Weighted clusters for the spin-1/2 Heisenberg model on a modulated diamond lattice, J = (0.2, 1)

Spins 1/2 sit on an infinite diamond lattice with a periodic pattern of couplings. Its 3D cell has eight sites (A1 to A4, B, C1 to C3), and B(0,−1,0) is B shifted by (0,−1,0) cells. Each cell's 16 bonds form two symmetry classes:
class 1, J₁ = 0.2: A1–B, A2–B, A3–B(0,−1,0), A4–B (making four-arm stars)
class 2, J₂ = 1: A1–C1, A1–C2(1,0,1), A1–C3(1,0,0), A2–C1(0,0,−1), A2–C2, A2–C3, A3–C1, A3–C2(0,−1,1), A3–C3, A4–C1(0,1,−1), A4–C2(1,0,0), A4–C3(1,1,0) (making a connected net)
H = Σ J Sᵢ·Sⱼ counts each bond once, with ħ = 1. Bound the ground-state energy per site, e.

Bounds are rounded outwards (lower ones down, upper ones up), and a tiny safety margin can shift even round values. Unless stated otherwise, gaps and percentages come from the printed numbers.

Let c₁, c₂ be the means of ⟨S·S⟩ over each class. Then e = 0.1 c₁ + 1.5 c₂. Adding angular momenta shows 4c₂ ≥ −3/2 on a four-arm star (C1, A1, A3, A2(0,0,1), A4(0,−1,1)) and 4c₁ ≥ −3/2 on a four-arm star (B, A1, A2, A4, A3(0,1,0)). Multiplying by 0.375 and 0.025 and summing gives e ≥ −0.6000.

Any state bounds e from above. These repeat a unit along the given cell vectors, perhaps with commuting or disjoint gates on top, so that interval arithmetic can evaluate them on the infinite lattice.
optimized unit | repeated by | e ≤
eight unentangled spins | (1,0,0) (0,1,0) (0,0,1) | −0.4 + 10⁻⁶
eight spins with 16 commuting gates exp(−iθSᶻSᶻ), one a bond, in local axes | (1,0,0) (0,1,0) (0,0,1) | −0.5202
one 16-site cluster | (1,1,0) (1,0,1) (0,1,1) | −0.4894
one 14-site and one 10-site cluster joined by six 4-site gates | (1,1,−1) (1,0,1) (0,1,1) | −0.5233

For Anderson's cluster bound, spread one cell's total couplings, 0.8 for c₁ and 12 for c₂, over the matching terms in a cluster, to make an operator W. Averaged over its symmetry copies, ⟨W⟩ = 8e in the ground state, so e ≥ λ/8 for its lowest eigenvalue λ. The weights can be tuned, and other terms added with weights that cancel over equivalent places, since neither changes that average. These are six of 47 clusters tried with tuned weights, each the best trade-off of bound and simplicity in its size range, except V, picked as a weaker contrast:
I, A1 with its four neighbours: A1, B, C1, C3(1,0,0), C2(1,0,1)
II, a class-2 bond with its six neighbours: A1, C1, A4(0,−1,1), B, A3, A2(0,0,1), C3(1,0,0), C2(1,0,1)
III, C1 with its four neighbours and six further sites: C1, A1, A4(0,−1,1), A3, A2(0,0,1), B(0,−1,0), B(0,0,1), C3, C2(0,0,1), C3(0,0,1), C2(0,−1,1)
IV, C1 with its four neighbours and eight further sites: C1, A1, A4(0,−1,1), A3, A2(0,0,1), B(0,−1,0), B(0,0,1), C3, C2(0,0,1), C3(0,0,1), C2(0,−1,1), C3(1,0,0), C2(1,0,1)
V, a class-2 hexagon with six of its twelve neighbours and one further site: A1, C1, A4(0,−1,1), C2(1,−1,1), A3(1,0,0), C3(1,0,0), A3, A1(0,−1,0), A4(0,−1,0), B(0,−1,0), C1(1,0,0), C2(1,0,1), C3(1,0,1)
VI, C1 with its four neighbours and ten further sites: C1, A1, A4(0,−1,1), A3, A2(0,0,1), B(0,−1,0), B(0,0,1), C3, C2(0,0,1), C3(0,0,1), C2(0,−1,1), C3(1,0,0), C2(1,0,1), C3(1,0,1), C2(1,−1,1)

The table has certified lower bounds on e, with the number of free weights in brackets. The gap is from a row's best bound to the best trial state's energy, relative to that energy's magnitude, 0.5233.
cluster | sites | bonds by class | equal weights | tuned weights | added pair terms | added four-site terms | gap | seconds
I | 5 | 1+3 | −0.6399 | none free | none free | none free | 22% | <0.1
II | 8 | 1+6 | −0.6219 | −0.6001 (3) | −0.6001 (7) | −0.6001 (17) | 15% | 0.2
III | 11 | 2+8 | −0.6276 | −0.5848 (2) | −0.5723 (6) | −0.5716 (26) | 9.2% | 0.8
IV | 13 | 2+10 | −0.6285 | −0.5772 (5) | −0.5583 (25) | not run | 6.7% | 2
V | 13 | 3+12 | −0.6584 | −0.6165 (2) | −0.6130 (5) | −0.6122 (41) | 17% | 4
VI | 15 | 2+12 | −0.6184 | −0.5707 (3) | −0.5570 (16) | not run | 6.4% | 13
On VI, tuned weights close 50% of the gap from −0.6184 and added pair terms 14%. The 11 sites of III beat the 13 of V by 0.0406.

Number the sites of VI from 1 to 15. Each row's terms share its weight evenly.
for | terms | equal weight | mean in a ground state of that W | tuned weight
c₁ | 4–6, 5–7 | 0.8 | −0.236 | 0.8
c₂ | 1–2, 1–3 | 2 | −0.278 | 4
c₂ | 1–4, 1–5 | 2 | −0.284 | 4.6
c₂ | 2–12, 2–13, 3–14, 3–15 | 4 | −0.462 | 1.3
c₂ | 4–8, 4–11, 5–9, 5–10 | 4 | −0.447 | 2.1
Equal weights let c₂ be −0.462 on 2–12 but −0.278 on the equivalent 1–2. Tuning gives these two terms the weights 0.33 and 2.0, and both means become −0.360 in a mixture of the tuned W's lowest states. For total Sᶻ = 3/2, 5/2, 7/2, 9/2, 11/2, W's lowest levels are −4.5656, −4.5656, −4.5656, −3.9523, −3.2088, and no other sector goes below the least of them. With these rounded weights, interval Cholesky factorization proves W ≥ −4.5657, so e ≥ −0.5708. The table's −0.5707 comes from a separate certificate, with the weights tuned to seven decimals.

That optimum still tells apart operators that the lattice makes equivalent. Added terms equalize the sets (a), (b) and (c) in turn, each the best of up to four tried, using eight of the 13 further free weights.
set | added terms | mean just before its turn | weight
(a) | S·S on 1–8, 1–9, 1–10, 1–11 | 0.191 | 0.62
(a) | S·S on 1–12, 1–13, 1–14, 1–15 | 0.185 | −1.67
(a) | S·S on 8–9, 10–11 | 0.232 | 0
(a) | S·S on 8–11, 9–10 | 0.250 | 0.55
(a) | S·S on 12–13, 14–15 | 0.250 | 0.43
(a) | S·S on 12–15, 13–14 | 0.235 | 0.07
(b) | S·S on 1–6, 1–7 | 0.184 | −0.98
(b) | S·S on 6–8, 6–11, 7–9, 7–10 | 0.231 | 0.79
(b) | S·S on 6–12, 6–15, 7–13, 7–14 | 0.220 | 0.19
(c) | S·S on 2–3 | 0.219 | 0.66
(c) | S·S on 4–5 | 0.201 | −0.66
The five earlier weights are now 0.8, 3.56, 4.54, 0.82, 3.08. With this rounding, W ≥ −4.4599, so e ≥ −0.5575, a gain of 0.0133. With unrounded weights, the three steps bring 64%, 30% and 6% of the gain. The table's −0.5570 comes from a separate certificate, with all 16 free weights tuned to seven decimals.

The best lower bound is the table's entry for VI with added pair terms, whose certificate isn't printed. So −0.5570 ≤ e ≤ −0.5233, which is 0.1233 to 0.1570 below the unentangled state's −0.4. Quantum Monte Carlo on 1728 sites at temperature 1/40 gives an uncertified −0.5344 ± 0.0001, 67% of the way from the lower bound to the upper.
uncertified mean | optimum of cluster VI | best trial state | difference × coefficient in e
c₁ | −0.2838 | −0.2389 | 0.0045
c₂ | −0.3524 | −0.3330 | 0.0291
The last column adds up to 0.0336, which differs from cluster VI's gap of 0.0337 owing to rounding.

Retuning cluster IV, without added terms, at other values of J₁ gives these bounds, beside its uncertified means:
J₁ | e ≥ | c₁ | c₂
−0.4 | −0.5989 | 0.23 | −0.37
−0.2 | −0.5761 | 0.23 | −0.37
0 | −0.5537 | 0.00 | −0.37
0.4 | −0.6105 | −0.36 | −0.36
0.6 | −0.6481 | −0.39 | −0.35
1 | −0.7317 | −0.44 | −0.34
Used as a trial state at another J₁, the original ground state has energy e + (0.5 c₁)(J₁ − 0.2), which can't be below that row's bound. Since e ≤ −0.5233, J₁ = 1 gives c₁ ≥ (−0.7317 + 0.5233)/0.4 ≥ −0.521.